Freezing one spin at a time: a lower bound for a 16-site piece of the square lattice in the attractive Hubbard model

The sites, with one orbital each, lie on a square grid:

         1   2   3
         4       5
 6   7   8   9  10  11  12
13  14              15  16

The 18 nearest-neighbour bonds are 1–2–3, 6–7–…–12, 13–14, 15–16, 1–4, 3–5, 4–8, 5–10, 6–13, 7–14, 11–15 and 12–16. The Hamiltonian is H = −t Σ hᵢⱼ + U Σ nᵢ↑nᵢ↓, where hᵢⱼ = Σσ (c†ᵢσ cⱼσ + h.c.) hops along a bond. Here t = 1 and U = −2, so energies are in units of t.

We bound E₀, the lowest energy of this finite lattice model with 14 electrons, from below using only 16×16 matrices.

Bounds are rounded outwards (lower ones down, upper ones up), unless marked “about”. Gaps and percentages come from the printed numbers.

The one-electron levels are ±2.370, ±2.189, ±1.839, ±1.414 (twice), ±0.457 and 0 (four times), so 14 free electrons leave an open shell, with two in the four orbitals at 0. Minimizing the one-body part and the interaction separately gives about −33.37. From above, the best determinant found gives −26.447 and a matrix-product state of bond dimension 200 gives E₀ ≤ −27.249, a correlation energy of 0.802.

Every multiplet has a state with seven electrons of each spin. Write H = H↑ + H↓, where H↑ has the up spins' one-body terms and half of the interaction. The down electrons don't move in H↑ (a Falicov–Kimball model), so its minimum is found by freezing them on seven sites, lowering those by 1, and filling the lowest seven levels. H↓ has the same minimum. There are 11,440 patterns, in 3,138 symmetry classes, and all were bounded in interval arithmetic in 0.2 s. These are the lowest eight and the highest two. A bond is cut if just one of its ends holds a frozen electron.

frozen on | equivalent patterns | bonds cut | moving electrons there | energy ≥
{1, 3, 8, 10, 12, 13, 15} | 2 | 16 | 4.90 | −14.1063
{1, 3, 7, 9, 11, 13, 16} | 1 | 16 | 4.86 | −14.0659
{1, 3, 6, 8, 10, 11, 14} | 2 | 15 | 4.81 | −14.0577
{1, 3, 6, 8, 10, 12, 14} | 4 | 16 | 4.89 | −14.0376
{1, 3, 7, 10, 12, 13, 15} | 2 | 16 | 4.83 | −14.0210
{1, 2, 3, 6, 8, 10, 14} | 2 | 12 | 4.71 | −14.0183
{1, 3, 7, 8, 11, 13, 16} | 2 | 15 | 4.74 | −14.0105
{1, 3, 6, 7, 8, 10, 14} | 2 | 11 | 4.69 | −14.0104
{1, 4, 6, 9, 12, 13, 16} | 8 | 8 | 3.98 | −13.2257
{6, 7, 12, 13, 14, 15, 16} | 2 | 3 | 4.22 | −13.2188

With {1, 3, 8, 10, 12, 13, 15} frozen, the filled levels are −2.890, −2.644, −2.353, −2 (twice), −1.220 and −1, and the next is −0.301. No pattern cuts more than its 16 bonds. Before rounding, the filled levels add up to the table's first energy, so E₀ ≥ 2×(−14.1063) = −28.2126. That closes 84% of the distance from −33.37 to the upper bound and leaves 120% of the correlation energy.

Nothing yet makes the frozen and the moving electrons share one density, as the two spins do at Sᶻ = 0 in any multiplet. Adding Σ wᵢ(nᵢ↑ − nᵢ↓) to H↑ and subtracting it from H↓ leaves H unchanged, and keeps the halves mirror images. A moving electron now pays wᵢ and a frozen one −wᵢ. The table gives mean densities per spin and site for the pattern above, each rounded on its own, and tuned values of w, with w₁ = 0.

equivalent sites | frozen | moving | trial state | w
1, 3 | 1 | 0.70 | 0.54 | 0
2 | 0 | 0.26 | 0.37 | 0.12
4, 5 | 0 | 0.25 | 0.37 | 0.1
6, 12, 14, 15 | 1/2 | 0.51 | 0.36 | 0.24
7, 11 | 0 | 0.26 | 0.49 | 0.19
8, 10 | 1 | 0.66 | 0.51 | 0.11
9 | 0 | 0.22 | 0.38 | 0.2
13, 16 | 1/2 | 0.39 | 0.51 | 0.16

lowest patterns now | bonds cut | filled levels' sum ≥ | Σw over the pattern | energy ≥
{2, 4, 5, 7, 11, 13, 16} | 16 | −12.9823 | 1.02 | −14.0023
{1, 3, 7, 9, 11, 13, 16} | 16 | −13.1022 | 0.9 | −14.0022
{2, 4, 5, 7, 9, 11, 13} | 16 | −12.9418 | 1.06 | −14.0018
{2, 4, 7, 9, 11, 13, 16} | 16 | −12.8816 | 1.12 | −14.0016
{3, 4, 7, 9, 11, 13, 16} | 16 | −12.9986 | 1 | −13.9986
{2, 4, 5, 7, 9, 12, 13} | 15 | −12.8877 | 1.11 | −13.9977

So E₀ ≥ 2×(−14.0023) = −28.0046, and the gap shrinks by 22%, to 94% of the correlation energy. For other U and electron numbers N the same steps give:

U | N | a lowest pattern at w = 0 | bonds cut | E₀ ≥ | with tuned w | E₀ ≤ (determinant)
−4 | 14 | {1, 3, 8, 10, 12, 13, 15} | 16 | −38.753 | −38.562 | −35.508
0.5 | 14 | {2, 4, 5, 6, 12, 14, 15} | 14 | −18.358 | −18.138 | −17.935
2 | 14 | {2, 4, 5, 6, 12, 14, 15} | 14 | −15.811 | −15.273 | −13.849
4 | 14 | {2, 4, 5, 6, 12, 14, 15} | 14 | −13.360 | −12.765 | −9.745
8 | 14 | {1, 3, 6, 12, 13, 14, 15} | 10 | −10.703 | −10.243 | −6.487
16 | 14 | {1, 3, 6, 12, 13, 14, 15} | 10 | −8.951 | −8.717 | −5.255
−2 | 8 | {3, 8, 11, 13} | 10 | −19.012 | −18.846 | −17.841
−2 | 10 | {2, 8, 10, 13, 16} | 12 | −22.923 | −22.679 | −21.697
−2 | 12 | {1, 3, 8, 10, 13, 16} | 14 | −25.914 | −25.495 | −24.313
−2 | 16 | {1, 3, 6, 8, 10, 12, 14, 15} | 18 | −30.502 | −30.502 | −28.581
−2 | 18 | {2, 4, 5, 7, 9, 11, 12, 13, 15} | 16 | −32.213 | −32.005 | −30.447
−2 | 20 | {2, 4, 5, 6, 7, 9, 11, 12, 14, 15} | 14 | −33.914 | −33.495 | −32.313